Matching powers in a factorization for a three-term power-law potential in four dimensions

(a) A particle in four dimensions has H = −∇² + V with V = r²/4 + r − 9/r (ħ²/2m = 1). E₀ is its lowest energy with angular momentum ℓ = 3. Choose the factorization so as to cancel as much of V as possible. Does it give E₀ exactly?
(b) As in (a), with V = r²/4 + 3r/2 − 27/(2r).
(c) As in (a), with V = r²/4 + 3r − 27/r.

Bounds are rounded outwards (lower ones down, upper ones up). Percentages come from the rounded numbers as printed.

(a) Writing ψ = r³Yf(r), with Y a spherical harmonic, makes f a radial function in 10 dimensions, with ∇²f = f″ + 9f′/r and weight r⁹.

For real W(r), integrating ‖f′ + Wf‖² by parts gives H = A†A + U, with A = d/dr + W and U = V + div W − W², where div W = W′ + 9W/r (it is enough to treat f that vanish near r = 0). As A†A ≥ 0, E₀ ≥ inf U, and a number lies under U if the difference can be written with no negative term. Take W = ar + b, and cancel the coefficients in U of
  r²: 1/4 − a² = 0, take a = 1/2
  r: 1 − 2ab = 1 − b = 0, so b = 1

With W = r/2 + 1,
  div W = 5 + 9/r and W² = r²/4 + r + 1
  U = 4
is constant. A annihilates χ = exp(−∫W), and χ = e^(−r²/4 − r) has finite energy. So E₀ = 4 exactly.

For comparison: the state f = e^(−a²r²/2) has ⟨rⁿ⁺²⟩/⟨rⁿ⟩ = (n + 10)/(2a²) and ⟨r⟩ = 315√π/(256a), and kinetic energy 5a². So ⟨H⟩ = 5a² + 5/(4a²) + 315√π/(256a) − 315√π·a/128, which has a minimum near a = 0.958, and a = 1 gives E₀ ≤ 5 + 5/4 + 315√π/256 − 315√π/128 = 25/4 − 315√π/256 < 4.070. That is too high by 1.5% of the kinetic energy (4.63).

(b) Take W = ar + b, and cancel the coefficients in U of
  r²: 1/4 − a² = 0, take a = 1/2
  r: 3/2 − 2ab = 3/2 − b = 0, so b = 3/2

With W = r/2 + 3/2,
  div W = 5 + 27/(2r) and W² = r²/4 + 3r/2 + 9/4
  U = 11/4
is constant. A annihilates χ = exp(−∫W), and χ = e^(−r²/4 − 3r/2) has finite energy. So E₀ = 11/4 exactly.

For comparison: take f = φ = r e^(−3r), so that f′/φ = 1/r − 3. Averaging over the normalized φ², ⟨rⁿ⁺¹⟩/⟨rⁿ⟩ = (n + 12)/6, so ⟨1/r²⟩ = 18/55, ⟨1/r⟩ = 6/11, ⟨r⟩ = 2 and ⟨r²⟩ = 13/3. Then
  kinetic = ⟨9 − 6/r + 1/r²⟩ = 9 − 36/11 + 18/55 = 333/55
  potential = ⟨r²/4 + 3r/2 − 27/(2r)⟩ = 13/12 + 3 − 81/11 = −433/132
and E₀ ≤ 333/55 − 433/132 = 1831/660 < 2.7743. That is too high by 0.39% of the kinetic energy (6.22).

(c) Take W = ar + b, and cancel the coefficients in U of
  r²: 1/4 − a² = 0, take a = 1/2
  r: 3 − 2ab = 3 − b = 0, so b = 3

With W = r/2 + 3,
  div W = 5 + 27/r and W² = r²/4 + 3r + 9
  U = −4
is constant. A annihilates χ = exp(−∫W), and χ = e^(−r²/4 − 3r) has finite energy. So E₀ = −4 exactly.

For comparison: take f = φ = r e^(−9r/2), so that f′/φ = 1/r − 9/2. Averaging over the normalized φ², ⟨rⁿ⁺¹⟩/⟨rⁿ⟩ = (n + 12)/9, so ⟨1/r²⟩ = 81/110, ⟨1/r⟩ = 9/11, ⟨r⟩ = 4/3 and ⟨r²⟩ = 52/27. Then
  kinetic = ⟨81/4 − 9/r + 1/r²⟩ = 81/4 − 81/11 + 81/110 = 2997/220
  potential = ⟨r²/4 + 3r − 27/r⟩ = 13/27 + 4 − 243/11 = −5230/297
and E₀ ≤ 2997/220 − 5230/297 = −23681/5940 < −3.9867. That is too high by 0.099% of the kinetic energy (13.5).